The hyperfine ground state of an organic triplet with 9 nuclei

A spin 1, S₁, has H = Σ A S₁·I (model values, MHz) with 2 × ¹H (I = 1/2, A = 20), 2 × ¹³C (I = 1/2, A = 10), 2 × ¹H (I = 1/2, A = 8), 2 × ¹H (I = 1/2, A = 2) and 1 × ¹⁴N (I = 1, A = −30). Bound the lowest energy E₀.

Bounds are rounded outwards (lower ones down, upper ones up), term by term in the sums for δ. Errors come from the printed bounds.

E₀ is at least the sum of the minima of H's parts, and for spins a ≤ b a dot product lies between −a(b+1) and ab. Nucleus by nucleus, E₀ ≥ −2×20×(1/2)×(1 + 1) − 2×10×(1/2)×(1 + 1) − 2×8×(1/2)×(1 + 1) − 2×2×(1/2)×(1 + 1) − 30×1×1 = −110.

Call the groups' total spins S₂ to S₆. A star of bonds has no sign problem, so by Perron–Frobenius the ground state has each at its largest size, K = 2×1/2 = 1 for S₂, 2×1/2 = 1 for S₃, 2×1/2 = 1 for S₄, 2×1/2 = 1 for S₅ and 1 for S₆. Lieb–Mattis gives its total spin, S = |1 + 1 + 1 + 1 − 1 − 1| = 2. The collinear state gives E₀ ≤ −1×(20×1 + 10×1 + 8×1 + 2×1 + 30×1) = −70, and group by group E₀ ≥ −20×1×(1 + 1) − 10×1×(1 + 1) − 8×1×(1 + 1) − 2×1×(1 + 1) − 30×1×1 = −110.

Slice the couplings into nested layers, each with one coupling to a sum of spins S(…):
  10 S₁·S₂ ≥ −10×1×(1 + 1) = −20
  2 S₁·S(2,3) ≥ −2×1×(2 + 1) = −6
  6 S₁·S(2,3,4) ≥ −6×1×(3 + 1) = −24
  2 S₁·S(2,3,4,5) ≥ −2×1×(4 + 1) = −10
  −30 S₁·S₆ ≥ −30×1×1 = −30
So E₀ ≥ −90.

The negative couplings give at least −30, and the positive ones can be treated better. Split S₁ into 2 spins 1/2, and minimize each alone. For spin 1/2 and A > 0 the ground state has every group up and the central spin down, mixed with single flip-flops. Its energy is −ΣAK/2 − δ, where the secular equation reads δ = Σ A²K/(2ΣAK + 2δ − A). Here 2ΣAK = 80 and A²K = 20²×1 = 400, 10²×1 = 100, 8²×1 = 64, 2²×1 = 4. The right side falls with δ, so upper and lower bounds alternate, starting from half the largest A:
  δ ≤ 10 gives δ ≥ 400/80 + 100/90 + 64/92 + 4/98 ≥ 5 + 1.111 + 0.695 + 0.04 = 6.846
  δ ≥ 6.846 gives δ ≤ 400/73.692 + 100/83.692 + 64/85.692 + 4/91.692 ≤ 5.428 + 1.195 + 0.747 + 0.044 = 7.414
  δ ≤ 7.414 gives δ ≥ 400/74.828 + 100/84.828 + 64/86.828 + 4/92.828 ≥ 5.3455 + 1.1788 + 0.737 + 0.043 = 7.3043
  δ ≥ 7.3043 gives δ ≤ 400/74.6086 + 100/84.6086 + 64/86.6086 + 4/92.6086 ≤ 5.3614 + 1.182 + 0.739 + 0.0432 = 7.3256
So E₀ ≥ −30 − 2×(80/4 + 7.3256) = −84.6512.

From above, couple spins of sizes a and b to c (a ⊗ b → c), step by step. In a coupled state Sᵢ acts as gᵢS(X) (projection theorem), with g = 1 at first. Joining X to Y adds the energy G times the product S(X)·S(Y), where G = Σ A gᵢgⱼ over the bonds between them:
  Align S(1,6) to 2: g = 1/2, inner bonds −30×1 = −30.
  Align S(2,3,4) to 3: g = 1/3.
  S(1,6) with S(2,3,4), 2 ⊗ 3 → 1: product (2 − 6 − 12)/2 = −8, G = 20×(1/3)×(1/2) + 10×(1/3)×(1/2) + 8×(1/3)×(1/2) = 19/3, energy −152/3; g scales by (6 − 8)/2 = −1 and 2.
  S(1,2,3,4,6) with S₅, 1 ⊗ 1 → 2: product (6 − 2 − 2)/2 = 1, G = 2×(−1/2) = −1, energy −1.
So E₀ ≤ −30 − 152/3 − 1 = −245/3, with S = 2.

Diagonalizing 90 states certifies −83.128 ≤ E₀ ≤ −83.127 MHz. Measured from the upper end, and relative to the 13.127 that it gains below the collinear state, the errors are 205% for nuclei, 205% for groups, 52% for layers, 12% for δ and 11% for the coupled state. At total Sᶻ = 2, ⟨Sᶻ⟩ ≈ −0.556 for S₁, 0.602 for S₂, 0.753 for S₃, 0.807 for S₄, 0.980 for S₅ and −0.586 for S₆.